Casimir bounds for Cr₈ as a polyhedron of 10 triangles and 1 quadrilateral

All 8 sites are Cr³⁺ (s = 3/2). H = Σ J Sᵢ·Sⱼ over 17 bonds (model values, cm⁻¹):
J = 20 on 2–3, 2–4, 2–7, 2–8, 3–6, 4–6, 4–8, 6–7, 6–8
J = 6 on 1–2, 1–4, 1–8, 3–4, 4–5, 5–6, 5–8, 7–8
Bound E₀, the lowest of its 65,536 energies, by splitting H into solvable pieces.

Bounds are rounded outwards (lower ones down, upper ones up). Gaps, the slack and its shares come from the printed numbers.

If H is a sum of pieces, E₀ is at least the sum of their lowest eigenvalues. S(A) sums the spins on the sites A, so S(A)² = Σ s(s+1) + 2Σ Sᵢ·Sⱼ. Two such spins of sizes a and b, coupled to c (written a ⊗ b → c), have S(A)·S(B) = [c(c+1) − a(a+1) − b(b+1)]/2. Images are under the 4 symmetries generated by (3 7)(4 8) and (1 5)(2 6).

Minimizing each bond, E₀ ≥ −8×6×(3/2)×(3/2 + 1) − 9×20×(3/2)×(3/2 + 1) = −855. That would need S₄·S(1,2,3,5,6,8) = −6×3.75 = −22.5, below its minimum −15.

A star is a site with some of its neighbours. A linear program shares the couplings among stars:
  6 S₄·S(1,2,5,6,8) ≥ −6×(3/2)×(15/2 + 1) = −76.5; likewise S₈·S(1,2,4,5,6)
  12 S₂·S(3,4,7,8) ≥ −12×(3/2)×(6 + 1) = −126; likewise S₆·S(3,4,7,8)
  6 S₂·S(1,3,7) ≥ −6×(3/2)×(9/2 + 1) = −49.5; likewise S₆·S(3,5,7)
  2 S₃·S(2,4,6) ≥ −2×(3/2)×(9/2 + 1) = −16.5; likewise S₇·S(2,6,8)
  2 S₄·S(2,3,8) ≥ −2×(3/2)×(9/2 + 1) = −16.5; likewise S₄·S(3,6,8), S₈·S(2,4,7) and S₈·S(4,6,7)
Pairs in several pieces get their full J: 12 + 6 + 2 = 20 on 2–3, 2–4; 3×2 = 6 on 3–4; 2×6 + 4×2 = 20 on 4–8 (and pairs equivalent by symmetry). So E₀ ≥ −2×76.5 − 2×126 − 2×49.5 − 2×16.5 − 4×16.5 = −603. No weights do better: ⟨Sᵢ·Sⱼ⟩ = −2.25 on 1–2, 1–4, 1–8, 2–4, 2–8, 3–4, 4–5, 4–6, 5–6, 5–8, 6–8, 7–8; −3 on 2–3, 2–7, 3–6, 6–7; −3.75 on 4–8 obeys all such inequalities at this energy. But it makes S(1,2,4,8)² = 15 + 2×(−5×2.25 − 3.75) = −15, below its minimum 0.

Adding triangles and tetrahedra:
  3 S(1,2,4,8)² ≥ 0; likewise S(4,5,6,8)²
  7 S₂·S(3,4,7) ≥ −7×(3/2)×(9/2 + 1) = −57.75; likewise S₂·S(3,7,8), S₆·S(3,4,7) and S₆·S(3,7,8)
  3 S₂·S(3,7) ≥ −3×(3/2)×(3 + 1) = −18; likewise S₆·S(3,7)
  1.5 S(2,3,4)² ≥ 1.5×(1/2)×(3/2) = 1.125; likewise S(2,7,8)², S(3,4,6)² and S(6,7,8)²
  2 S(2,4,8)² ≥ 2×(1/2)×(3/2) = 1.5; likewise S(4,6,8)²
Pairs in several pieces get their full J: 2×7 + 2×3 = 20 on 2–3; 7 + 6 + 4 + 3 = 20 on 2–4; 2×3 = 6 on 3–4; 2×6 + 2×4 = 20 on 4–8 (and pairs equivalent by symmetry). Subtract the squares' s(s+1) terms, 54×3.75 = 202.5. So E₀ ≥ −4×57.75 − 2×18 + 4×1.125 + 2×1.5 − 202.5 = −462. Bicliques such as S(2,6)·S(3,4,7,8) gain nothing.

S(A)², S(B)² and S(A)·S(B) commute, so mixed pieces are solvable too, bonded or not:
  6 S₂·S(1,3,4,7,8) + S(1,3,4,7,8)² is least at 3/2 ⊗ 9/2 → 3: 6×(−8.25) + 24.75 = −24.75 [2 images]
  14 S(2,6)·S(3,4,7,8) + 3 S(3,4,7,8)² is least at 3 ⊗ 6 → 3: 14×(−21) + 3×42 = −168
  −2 S(3,7)·S(1,4,8) − 0.5 S(3,7)² + 2 S(1,4,8)² is least at 3 ⊗ 3/2 → 9/2: −2×4.5 − 0.5×12 + 2×3.75 = −7.5 [2 images]
  −2 S₃·S(4,8) + 0.5 S(4,8)² is least at 3/2 ⊗ 3 → 9/2: −2×4.5 + 0.5×12 = −3 [2 images]
  −4 S₃·S(7,8) + S(7,8)² is least at 3/2 ⊗ 3 → 9/2: −4×4.5 + 12 = −6 [2 images]
Pairs in several pieces get their full J: 2 − 2 = 0 on 1–3; 4 + 2 = 6 on 1–4; 14 + 6 = 20 on 2–3, 2–4; 6 + 3×2 − 3×2 = 6 on 3–4; 6 + 2×2 − 2×1 − 2×4 = 0 on 3–7; 6 + 2×2 − 3×2 − 4 = 0 on 3–8; 6 + 2×4 + 2×2 + 2×1 = 20 on 4–8 (and pairs equivalent by symmetry). Subtract the squares' s(s+1) terms, 38×3.75 = 142.5. So E₀ ≥ −2×24.75 − 168 − 2×7.5 − 2×3 − 2×6 − 142.5 = −393.

Any state's mean energy bounds E₀ from above. A collinear state with 3, 4, 7, 8 down frustrates 1–2, 3–4, 4–8, 5–6, 7–8 and gives −8×45 − 4×13.5 + 4×13.5 + 45 = −315. In a coupled state Sᵢ acts as gᵢS(A) (projection theorem), with g = 1 at first. Joining A to B adds the energy K times the product S(A)·S(B), where K = Σ J gᵢgⱼ over the bonds between them:
  Align S(1,2,5,6) to 6: g = 1/4, inner bonds 2×6×2.25 = 27.
  Align S(3,4,7,8) to 6: g = 1/4, inner bonds 2×6×2.25 + 20×2.25 = 72.
  S(1,2,5,6) with S(3,4,7,8), 6 ⊗ 6 → 0: product (0 − 42 − 42)/2 = −42, K = 4×6×(1/4)×(1/4) + 8×20×(1/4)×(1/4) = 11.5, energy −483.
So E₀ ≤ 27 + 72 − 483 = −384, with S = 0.

method | certified E₀ | relative gap to −384.946
17 bonds | ≥ −855.00 | 122%
+ 182 stars | ≥ −603.00 | 57%
+ 14 triangles and tetrahedra | ≥ −462.00 | 20%
+ 39 bicliques | ≥ −462.00 | 20%
9 pieces as above | ≥ −393.00 | 2.1%
SDP, ⟨O†O⟩ ≥ 0 for O linear in the spins (12 moments, <0.1 s) | ≥ −525.01 | 36%
SDP, O quadratic (142 moments, 0.1 s) | ≥ −385.013 | 0.017%
collinear | ≤ −315.00 | 18%
coupled | ≤ −384.00 | 0.25%
matrix-product state (44 multiplets kept, S = 0, 0.7 s) | ≤ −384.946 | 0

Uncertified ⟨Sᵢ·Sⱼ⟩, averaged over images, in the matrix-product state (coupled state in brackets): 2.24 (2.25) on 1–2, −2.70 (−2.63) on 1–4, −2.70 (−2.63) on 2–3, −2.54 (−2.63) on 2–4, 2.24 (2.25) on 3–4, 2.25 (2.25) on 4–8. The last split's slack, −384.946 + 393 = 8.054, divides among its pieces by how far their means in that state (from unrounded correlations) exceed their minima:
piece | mean | minimum | share with images
−2 S(3,7)·S(1,4,8) − 0.5 S(3,7)² + 2 S(1,4,8)² | −3.81 | −7.5 | 92%
14 S(2,6)·S(3,4,7,8) + 3 S(3,4,7,8)² | −167.55 | −168 | 6%
−2 S₃·S(4,8) + 0.5 S(4,8)² | −2.943 | −3 | 1%
6 S₂·S(1,3,4,7,8) + S(1,3,4,7,8)² | −24.722 | −24.75 | 1%
−4 S₃·S(7,8) + S(7,8)² | −5.972 | −6 | 1%
Rounding makes the shares total 101%.